The second Pᵉ level of four bosons on a centre of charge 18, by projecting the repulsion

Four identical spinless bosons of unit mass and charge −1 move around a fixed charge Z = 18. In the continuum and in atomic units, H = Σᵢ(pᵢ²/2 − 18/rᵢ) + Σᵢ<ⱼ 1/rᵢⱼ. The sector Pᵉ has L = 1 and even parity, with multiplets at E₁ ≤ E₂ ≤ …. Enclose E₂.

Bounds and ranges are rounded outwards (lower ends down, upper ends up), with the blocks' levels rounded down. The shares kept and each step's gap come from the printed numbers.

Without repulsion the orbitals lie at −162/n², and Pᵉ begins with 1s²2p3p at −382.5; 1s²2p4p at −374.625; 1s²2p5p at −370.98. So E₂ ≥ −374.625. As Z → ∞ the second level becomes 1s²2p4p. The hydrogenic Slater integrals of 1s²2p4p, in units of Z, are F⁰ = 5/8 for 1s²; F⁰ = 59/243, G¹ = 112/2187 for 1s2p; F⁰ = 120149/1953125, G¹ = 270144/48828125 for 1s4p; F⁰ = 1457/26244, F² = 65/6561, G⁰ = 560/177147, G² = 2128/531441 for 2p4p.

For a projector P on pair functions, Cauchy–Schwarz gives 1/r₁₂ ≥ P(P r₁₂ P)⁻¹P (Bazley). With a single function this replaces ⟨1/r₁₂⟩ by 1/⟨r₁₂⟩. At Z = 18 the six pairs of 1s²2p4p Pᵉ are:
pair | number | ⟨1/r₁₂⟩ | ⟨r₁₂⟩ | share kept
1s² S | 1 | F⁰ = 11.25 | 0.1215 | 73%
1s2p P° | 2 | F⁰ + G¹/3 = 4.678 | 0.2838 | 75%
1s4p P° | 2 | F⁰ + G¹/3 = 1.140 | 1.281 | 68%
2p4p Pᵉ | 1 | F⁰ − F²/5 − G⁰ + G²/5 = 0.9212 | 1.317 | 82%
Summed over pairs, that keeps 17.6 of a repulsion of 23.8.

Let P cover all pairs from 1s, 2p–4p, so that a boson outside this set feels no repulsion. Lower all omitted orbitals of each l to the first of them, written for instance ≥5p (Fox). This comparison Hamiltonian splits into blocks. The inner block, with all four in the set, has 21 states, starting at −362.260 and −356.343. The others have infinitely degenerate levels. Here are the lowest few, one for each symmetry of the core, which is named by its largest component:
1s²2p P° + ≥5p: −348.781 − 162/25 ≥ −355.261
1s² S + ≥3d, ≥3d: −315.720 − 162/9 − 162/9 ≥ −351.720
No such block undercuts −356.343, so E₂ ≥ −356.343.

Next we add hydrogenic shells or compact orbitals r^(l+j) exp(−36r), j = 0, 1, …, whose one-boson levels are also replaced by lower bounds. Compact (1,1) means one s and one p in all. At each step E₂ lies above the lesser of the two block columns, and below full CI in the same orbitals, all verified in interval arithmetic. Gaps are relative to 22.888, the best CI energy's rise above −374.625, and times leave out the integrals and the other moves.
step | added | states | inner block's second level | lowest other block | CI | gap | seconds | other moves tried, and their gaps
1 | 1s, 2p–4p | 21 | −356.343 | P° + ≥5p at −355.261 | −350.632 | 25% | 0.1 | –
2 | compact (1,1) | 78 | −353.957 | P° + ≥5p at −352.891 | −350.748 | 14% | 0.1 | 5p: 22%
3 | compact (2,2,1) | 320 | −353.074 | P° + ≥5p at −352.044 | −350.926 | 9.4% | 0.3 | 5p: 11%
4 | 5p | 564 | −352.954 | P° + ≥6p at −350.037 | −351.531 | 6.2% | 0.1 | compact (3,3,2,1): 7.0%; 3d: 9.3%
5 | compact (3,3,2,1) | 2044 | −352.541 | P° + ≥6p at −349.669 | −351.619 | 4.0% | 0.3 | 6p: 5.8%; 3d: 6.1%
6 | compact (5,4,3,2) | 6309 | −352.346 | P° + ≥6p at −349.511 | −351.674 | 2.9% | 0.6 | 6p: 3.6%; 3d: 4.0%
7 | compact (7,6,5,4,3) | 46891 | −352.134 | P° + ≥6p at −349.356 | −351.737 | 1.7% | 6.5 | 6p: 2.6%; 3d: 2.9%
Thus −352.134 ≤ E₂ ≤ −351.737, from step 7.

These diagnostics are uncertified, and use unrounded values. The last CI state's repulsion of 21.9 comes mainly from the pair symmetries below. The fourth column is the share that the projection misses in each step's own CI state. The last is how far the second inner level, whichever state that then is, falls if this symmetry's repulsion is dropped.
symmetry | pairs | repulsion | missed at steps 1–7 | fall
S | 1.00 | 10.9 | 26%, 6.5%, 3.3%, 3.3%, 2.4%, 1.9%, 1.3% | 11.0
P° | 4.00 | 10.1 | 22%, 14%, 7.0%, 4.6%, 2.2%, 1.5%, 0.71% | 10.7
Pᵉ | 1.00 | 0.787 | 16%, 15%, 12%, 3.7%, 3.1%, 2.7%, 2.0% | 0.789
In all 0.23 is missed, 62% of it in S pairs, against a last gap of 0.397. Traces aside, the CI state (in brackets, the inner block's) has 2.000 (2.000) s and 2.000 (2.000) p bosons, and in unscreened orbitals it includes 80% (84%) 1s²2p4p, 14% (8.0%) 1s²2p5p, 3.7% (3.0%) 1s²2p3p and 1.0% (1.0%) 1s²3p4p.

A core with L = 0 and even parity can't couple with a free boson to Pᵉ. The Pᵉ continuum starts at the lowest P° level of three bosons, which a separate calculation puts in [−344.65, −344.64]. So E₂ is bound by 7.08 to 7.50. Step 7's other eigenvalues put E₁ in [−357.838, −357.489]. With the inner block's next level in place of its second, the lower bound on E₃ first clears −351.737 at step 4, with −350.304, and reaches −349.564 at step 7, which proves E₃ − E₂ ≥ 2.173.

Beyond first order, Δ = E₂ + (37/32)Z² − 1.32263Z lies in [−1.317, −0.919]. Projection and CI at other charges give:
Z = 6 (1s, 2p–7p, 3d + 25 compact): E₂ in [−34.733, −34.675], Δ in [−1.044, −0.985]
Z = 10 (1s, 2p–5p, 3d + 25 compact): E₂ in [−103.527, −103.377], Δ in [−1.129, −0.978]